Spectral gap of a quantum graph with eight vertices and 13 wires

The wires are BC, DF, FG of length 1; AB, AG, BE, CG, CH, DE of length 2; AE, BD, DG, EF of length 3. The Hamiltonian is −d²/dx², with ψ continuous and outgoing slopes that add up to zero at each vertex, so λ₁ = 0. Bound the gap λ₂. Then enclose the next levels.

Bounds are rounded outwards (lower ones down, upper ones up). Percentages and ratios come from the printed bounds.

Cutting CH disconnects the graph, so rearrangement compares it only with an interval of the same length 27 (Nicaise): λ₂ ≥ π²/729 ≥ 0.0135.

From above, take ψ linear on each wire, with A = 0, B = 2, C = 5, D = −2, E = −2, F = −2, G = 0, H = 10.

wire | ℓ | ∫ψ′² | ∫ψ | ∫ψ²
AB | 2 | 2 | 2 | 8/3
AE | 3 | 4/3 | −3 | 4
AG | 2 | 0 | 0 | 0
BC | 1 | 9 | 7/2 | 13
BD | 3 | 16/3 | 0 | 4
BE | 2 | 8 | 0 | 8/3
CG | 2 | 25/2 | 5 | 50/3
CH | 2 | 25/2 | 15 | 350/3
DE | 2 | 0 | −4 | 8
DF | 1 | 0 | −2 | 4
DG | 3 | 4/3 | −3 | 4
EF | 3 | 0 | −6 | 12
FG | 1 | 4 | −1 | 4/3
all | 27 | 56 | 13/2 | 189

With its mean removed, λ₂ ≤ 56/(189 − (13/2)²/27) = 6048/20243 ≤ 0.2988.

On all such functions, ∫ψ′² − 0.27∫ψ² has the diagonal (0.7033, 1.613, 1.55, 1.357, 0.7667, 1.883, 1.613, 0.32) and the off-diagonals −1.045 for ℓ = 1, −0.59 for ℓ = 2 and −0.4683 for ℓ = 3. Of its pivots 0.703, 1.12, 0.574, 0.827, −5.38, 1.84, 2.04, 0.052, one is negative, so these functions' gap exceeds 0.27. The rest of a general ψ vanishes at the vertices, adds its energy without a cross term, and costs at least π²/9. By Cauchy–Schwarz, 1/λ₂ ≤ 1/0.27 + 9/π², so λ₂ ≥ 0.2166. Dividing the wires into equal elements, the same two arguments give:

length | nodes | lower | upper | width/upper | time
1 | 22 | 0.2676 | 0.2752 | 2.8% | 2 ms
1/2 | 49 | 0.2686 | 0.2706 | 0.74% | 3 ms
1/4 | 103 | 0.26894 | 0.26941 | 0.17% | 7 ms
1/8 | 211 | 0.26900 | 0.26913 | 0.048% | 30 ms

On a wire of length ℓ, a solution of energy k² is fixed by its end values, which allows an exact count. The number of levels below k² is Σ⌊kℓ/π⌋ plus the number of negative Gaussian pivots of the vertex matrix with diagonal Σ cot kℓ and off-diagonals −1/sin kℓ.

Here every kℓ is below π, so only the pivots count.

k | pivots, A to H | count
0.51867 | 1.20, 1.82, 0.697, 0.060, −624, 3.08, 3.26, 3.8×10⁻⁵ | 1
0.51868 | 1.20, 1.82, 0.697, 0.059, −636, 3.08, 3.26, −9.8×10⁻⁶ | 2

The count alone gives 0.269018 ≤ λ₂ ≤ 0.269029, and its lower bound is 20 times the first one.

The same count encloses the next levels, here beside Friedlander's lower bound (nπ/54)² and the levels ((n − 1)π/27)² of an interval, which are no bound in general.

n | Friedlander | interval | lower | upper
3 | 0.0304 | 0.0542 | 0.3912 | 0.3913
4 | 0.0541 | 0.122 | 0.5043 | 0.5044
5 | 0.0846 | 0.217 | 0.5961 | 0.5962
6 | 0.121 | 0.338 | 0.9019 | 0.9020
7 | 0.165 | 0.487 | 1.101 | 1.103
8 | 0.216 | 0.663 | 1.420 | 1.421
9 | 0.274 | 0.866 | 1.614 | 1.615
10 | 0.338 | 1.10 | 1.808 | 1.810
11 | 0.409 | 1.35 | 2.144 | 2.145
12 | 0.487 | 1.64 | 2.798 | 2.799